Moment hierarchy for the spin-2 Heisenberg model on the Kekulé honeycomb lattice, J = (1, 0.5)

Spins 2 sit on the infinite Kekulé honeycomb lattice. Its 2D cell has six sites (A1 to A6), and A6(0,−1) is A6 shifted by (0,−1) cells. Each cell's nine bonds form two symmetry classes:
class 1, J₁ = 1: A1–A2, A1–A4, A2–A3, A3–A6, A4–A5, A5–A6 (making hexagons)
class 2, J₂ = 0.5: A1–A6(0,−1), A2–A5(1,−1), A3–A4(1,0) (making dimers)
H = Σ J Sᵢ·Sⱼ counts each bond once, with ħ = 1. Bound the ground-state energy per site, e.

Bounds and proved ranges are rounded outwards (lower ends down, upper ends up), and a tiny safety margin can shift even round values. Gaps and percentages come from the printed numbers.

Let c₁, c₂ be the means of ⟨S·S⟩ over each class. Then e = c₁ + 0.25 c₂. Squares give a first bound. Their four-spin terms cancel by S×S = iS, and an unbonded pair is given its extreme S·S.
Let S be A1's spin, and L₁ the sum over A2, A4 and L₂ the spin of A6(0,−1). For U = −5.86 S − 2L₁ − 0.95 L₂ + iS×(L₁ + 0.48 L₂) and V = 11.72 + S·(L₁ + 0.48 L₂),
  0 ≤ U†·U + V² = 343.396 + 53.6 S·L₁ + 26.8684 S·L₂ + 10L₁² + 9.56 L₁·L₂ + 2.2849 L₂².
On average S·L₁ = 2c₁, S·L₂ = c₂, L₁² ≤ 20, L₁·L₂ ≤ 8 and L₂² = 6, so 107.2 c₁ + 26.8684 c₂ ≥ −633.5854.
Multiplying by 0.009305 gives e ≥ −5.89552 + R, with the remainder R = 0.00251 c₁ − 0.00002 c₂ (rounded away from zero). Since c₁ ≥ −6 and c₂ ≤ 4, R ≥ −0.01514. So e ≥ −5.9107.

Any state bounds e from above. These repeat a unit along the given cell vectors, perhaps with commuting or disjoint gates on top, so that interval arithmetic can evaluate them on the infinite lattice.
optimized unit | repeated by | e ≤
six unentangled spins | (1,0) (0,1) | −5 + 10⁻⁶
six spins with 9 commuting gates exp(−iθSᶻSᶻ), one a bond, in local axes | (1,0) (0,1) | −5.4720
one 6-site cluster | (1,0) (0,1) | −5.5029
one 6-site cluster joined by three 2-site gates | (1,0) (0,1) | −5.5745

The matrix ⟨P†Q⟩ over any list of operators is positive semidefinite in every state. A ground state averaged over symmetries keeps its energy, so entries can be equated under translations and 12 point operations, and many vanish or coincide by spin symmetries and time reversal. Optimizing over the remaining entries, or moments, is a semidefinite program, whose dual certificate is verified in interval arithmetic. The list is centred on A1, with 1 included, and reach is the sum of an operator's sites' distances from the centre, in bonds. For example, with A1, A2, A6(0,−1) as sites 0 to 2, the matrix's real part, summed over components, includes
P \ Q | S₀ | S₁ | S₂ | iS₀×S₁ | iS₀×S₂
S₀ | 6 | c₁ | c₂ | −c₁ | −c₂
S₁ | c₁ | 6 | ⟨S₁·S₂⟩ | c₁ | 0
S₂ | c₂ | ⟨S₁·S₂⟩ | 6 | 0 | c₂
iS₀×S₁ | −c₁ | c₁ | 0 | 36 − c₁ − ⟨(S₀·S₁)²⟩ | 6⟨S₁·S₂⟩ − Re⟨(S₀·S₁)(S₀·S₂)⟩
iS₀×S₂ | −c₂ | 0 | c₂ | 6⟨S₁·S₂⟩ − Re⟨(S₀·S₁)(S₀·S₂)⟩ | 36 − c₂ − ⟨(S₀·S₂)²⟩

rung | operators added (how many) | moments | e ≥ | relative gap to −5.5745 | uncertified c₁, c₂ | seconds
1 | Sᵢ to reach 1 (4) | 4 | −7.5001 | 35% | −6.00, −6.00 | <0.1
2 | Sᵢ to reach 7 (85) | 103 | −7.5001 | 35% | −6.00, −6.00 | <0.1
3 | Sᵢ·Sⱼ on bonds to reach 9 (57) | 199 | −7.5001 | 35% | −6.00, −6.00 | 0.1
4 | Sᵢ×Sⱼ on bonds to reach 7 (36) | 315 | −5.6719 | 1.7% | −4.67, −3.99 | 0.3
5 | rank-2 SᵢSⱼ on bonds to reach 7 (36) | 315 | −5.6719 | 1.7% | −4.67, −3.99 | 0.3
6 | products of spins two steps apart to reach 4 (81) | 869 | −5.6485 | 1.3% | −4.66, −3.97 | 1
7 | three-spin products to reach 3 (36) | 1341 | −5.6278 | 0.96% | −4.64, −3.95 | 2
8 | Sᵢ to reach 8 (109); Sᵢ·Sⱼ on bonds to reach 15 (144); Sᵢ×Sⱼ on bonds to reach 15 (144); rank-2 SᵢSⱼ on bonds to reach 15 (144); products of spins two steps apart to reach 10 (405); three-spin products to reach 8 (132) | 5481 | −5.6171 | 0.76% | −4.63, −3.93 | 140
Rank 2 is the symmetric traceless part of the tensor product, and pairs two steps apart get all three products. Three-spin products live on connected triples, as Sᵢ(Sⱼ·Sₖ) and Sᵢ·(Sⱼ×Sₖ). The levels of a two-arm star require 2c₁ ≥ −10, but rungs 1, 2 and 3 have −12.00, −12.00 and −12.00. Rung 4 has −9.34.

Starting from rung 7's −5.6278, each group of operators is either dropped or extended by one shell, and the extensions' gains were used to choose rung 8:
operators | e ≥ if dropped | next reach (how many) | moments | e ≥ if extended
Sᵢ | −5.6858 | 8 (109) | 1492 | −5.6254
Sᵢ·Sⱼ on bonds | −5.6362 | 11 (81) | 1434 | −5.6277
Sᵢ×Sⱼ on bonds | −5.6694 | 9 (57) | 1496 | −5.6246
rank-2 SᵢSⱼ on bonds | −5.6278 | 9 (57) | 1496 | −5.6278
products of spins two steps apart | −5.6397 | 6 (162) | 1725 | −5.6261
three-spin products | −5.6485 | 5 (48) | 1499 | −5.6271
Dropping Sᵢ costs most, 0.058 or 109% of that rung's gap. Of the extensions that were run, that of Sᵢ×Sⱼ on bonds gains most, 0.0032 or 6.0% of that rung's gap.

Rung 8 raises the −5.9107 worked out above to −5.6171, with a separate certificate that isn't printed. So −5.6171 ≤ e ≤ −5.5745, which is 0.5745 to 0.6171 below the unentangled state's −5. Quantum Monte Carlo on 864 sites at temperature 1/20 gives an uncertified −5.5949 ± 0.0010, 52% of the way from the lower bound to the upper. Minimizing and maximizing a mean under rung 7 and e ≤ −5.5745 bounds it too.
symmetry-averaged mean | rung 8, uncertified | best trial state | proved range
c₁ | −4.634 | −4.605 | −4.756 to −4.462
c₂ | −3.930 | −3.876 | −4.449 to −3.277
S·S on A1–A3 (2 steps) | 3.718 | not run | 3.346 to 3.936
S·S on A1–A3(−1,0) (2 steps) | 3.463 | not run | 2.927 to 3.802
S·S on A1–A6 (3 steps) | −3.642 | not run | −4.193 to −2.984
S·S on A1–A2(−1,0) (3 steps) | −3.392 | not run | −3.924 to −2.698
S·S on A1–A1(1,0) (4 steps) | 3.283 | not run | not run

At other values of J₂, rung 7 and a state with commuting gates, its repeating unit and angles chosen afresh for each row, give these bounds, beside the rung's uncertified means:
J₂ | e ≥ | e ≤ | relative gap | c₁ | c₂ | S·S on A1–A3
−0.1 | −4.9042 | −4.6201 | 6.1% | −4.84 | 1.22 | 3.71
0.1 | −4.9398 | −4.7072 | 4.9% | −4.82 | −2.48 | 3.71
0.3 | −5.2519 | −5.0795 | 3.4% | −4.72 | −3.53 | 3.73
0.7 | −6.0359 | −5.8812 | 2.6% | −4.57 | −4.20 | 3.70
0.9 | −6.4656 | −6.3042 | 2.6% | −4.49 | −4.38 | 3.67
1.3 | −7.3694 | −7.1831 | 2.6% | −4.36 | −4.64 | 3.59